Quantum bond vibrations in a C₁₂H₁₀ skeleton with one five-membered ring and one six-membered ring

In a Su–Schrieffer–Heeger model without Coulomb terms, 12 π electrons in all, each of spin ½, move on 12 carbon atoms, bonded along 1–2–3–4–5–6–7–8–9–4, 2–12–11–10–3. The one-electron matrix h has −t on each of the 13 bonds, and each t is the coordinate of its own untruncated oscillator, with the potential (t − 1)²/κ and the quantum ω. In units of an unstrained bond's hopping, κ = 0.6 and ω = 0.05. Enclose the ground energy E, counted from the free oscillators' zero-point energy.

Bounds are rounded outwards (lower ones down, upper ones up), and both terms of a bond's energy are rounded so as to lower it. The tables' gaps come from the printed numbers.

At t = 1, det(x + h) = (x − 1)²(x + 1)²(x³ − x² − 4x + 2)(x⁵ + x⁴ − 6x³ − 4x² + 8x + 2). The occupied Hückel levels are −2.343, −1.927, −1.203, −1.000, −1.000, −0.471, which before rounding give −15.889. A Lewis structure that doubles 1–2, 3–10, 4–9, 5–6, 7–8, 11–12, at t = 1.6, gives E ≤ −6·2.6 = −15.6.

At any geometry the electrons' energy is at least −tr|X|, with X = h − μ, and tr|X| ≤ tr(A + XA⁻¹X)/2 for every matrix A > 0. That is quadratic in the t's, so H lies above a set of softened harmonic oscillators. For μ = 0 and a diagonal A, each atom adds −A/2. A bond gains −ct², with c the mean of 1/A on its two atoms, and its ground energy is −c/(1 − κc) + (ω/2)(√(1 − κc) − 1).
A = 2.1, as in McClelland's bound, gives E ≥ −12·1.05 − 13(0.6667 + 0.0039) = −21.3178. Better, take A = 1.5 on the one atom with one bond, 2 on the eight atoms with two bonds and 2.4 on the three atoms with three bonds:
one bond of type 1–3: c = 13/24, 1 − κc = 27/40, energy −0.8025 − 0.0045
six bonds of type 2–2: c = 1/2, 1 − κc = 7/10, energy −0.7143 − 0.0041
four bonds of type 2–3: c = 11/24, 1 − κc = 29/40, energy −0.6322 − 0.0038
two bonds of type 3–3: c = 5/12, 1 − κc = 3/4, energy −0.5556 − 0.0034
So E ≥ −(1·1.5 + 8·2 + 3·2.4)/2 − 1·0.807 − 6·0.7184 − 4·0.636 − 2·0.559 = −21.1294.

From above, relaxing the bonds to t = 1 + κp, with p the bond order, moves the levels to −3.13, −2.67, −1.65, −1.41, −1.41, −0.76, at an elastic cost of 3.099. From the unrounded levels, that determinant gives E ≤ −18.948, and mixing in states with one phonon and one electron–hole pair gives E ≤ −18.966 (20 ms). The unrounded levels' HOMO–LUMO gap goes from 0.703 to 1.217. The tables give upper minus lower bound relative to the upper bound's gain over Hückel, here 3.077. The choice A = |X|, with μ at the Fermi level, makes the inequality exact at one geometry. At the relaxed one its diagonal is 1.30, 2.17, 2.00, 2.13, 1.80, 1.87, 1.83, 1.87, 1.80, 1.73, 1.82, 1.70. The first two rows are worked above, and each later bound is a separate certificate with a full matrix A.
A | E ≥ | gap
a number | −21.3178 | 76%
by number of bonds | −21.1294 | 70%
|X| with every t ≈ 1.37 | −19.202 | 7.7%
|X| at the relaxed geometry | −19.028 | 2.0%
optimized (50 ms) | −19.027 | 2.0%

At the relaxed geometry the comparison potential touches the true one and is convex, so for classical nuclei that geometry is the global minimum (to 10⁻⁶ in energy). The optimized A leaves frequencies of 0.61, 0.64, 0.69, 0.72, 0.73, 0.76, 0.78, 0.78, 0.82, 0.82, 0.83, 0.85, 0.86 times ω. Against the determinant it loses 0.079, 0.58% of that in the potential's minimum and 99.42% in zero-point energy, while the phonon admixture gains 0.018. Uncertified:
bonds | Hückel p | relaxed t | mean t in the lower bound
1–2 | 0.77 | 1.50 | 1.50
2–3 | 0.41 | 1.21 | 1.21
2–12 | 0.46 | 1.24 | 1.24
3–4 | 0.40 | 1.22 | 1.22
3–10 | 0.71 | 1.47 | 1.46
4–5, 4–9 | 0.61 | 1.37 | 1.37
5–6, 8–9 | 0.68 | 1.41 | 1.41
6–7, 7–8 | 0.66 | 1.39 | 1.39
10–11 | 0.55 | 1.28 | 1.28
11–12 | 0.76 | 1.49 | 1.49

one change | range of relaxed t | E ≥, relaxed A | E ≥, optimized A | E ≤ | gap
ω = 0.03 | as above | −18.996 | −18.996 | −18.959 | 1.2%
ω = 0.3 | as above | −19.422 | −19.405 | −19.046 | 11%
ω = 0.5 | as above | −19.738 | −19.694 | −19.100 | 18%
ω = 1 | as above | −20.527 | −20.377 | −19.208 | 35%
κ = 0.1 | 1.04 to 1.08 | −16.410 | −16.410 | −16.397 | 2.6%
κ = 0.2 | 1.08 to 1.16 | −16.932 | −16.931 | −16.907 | 2.4%
κ = 0.3 | 1.11 to 1.24 | −17.454 | −17.454 | −17.419 | 2.3%
κ = 1.2 | 1.37 to 2.07 | −22.213 | −22.211 | −22.112 | 1.6%
κ = 1.5 | 1.42 to 2.36 | −23.824 | −23.823 | −23.709 | 1.5%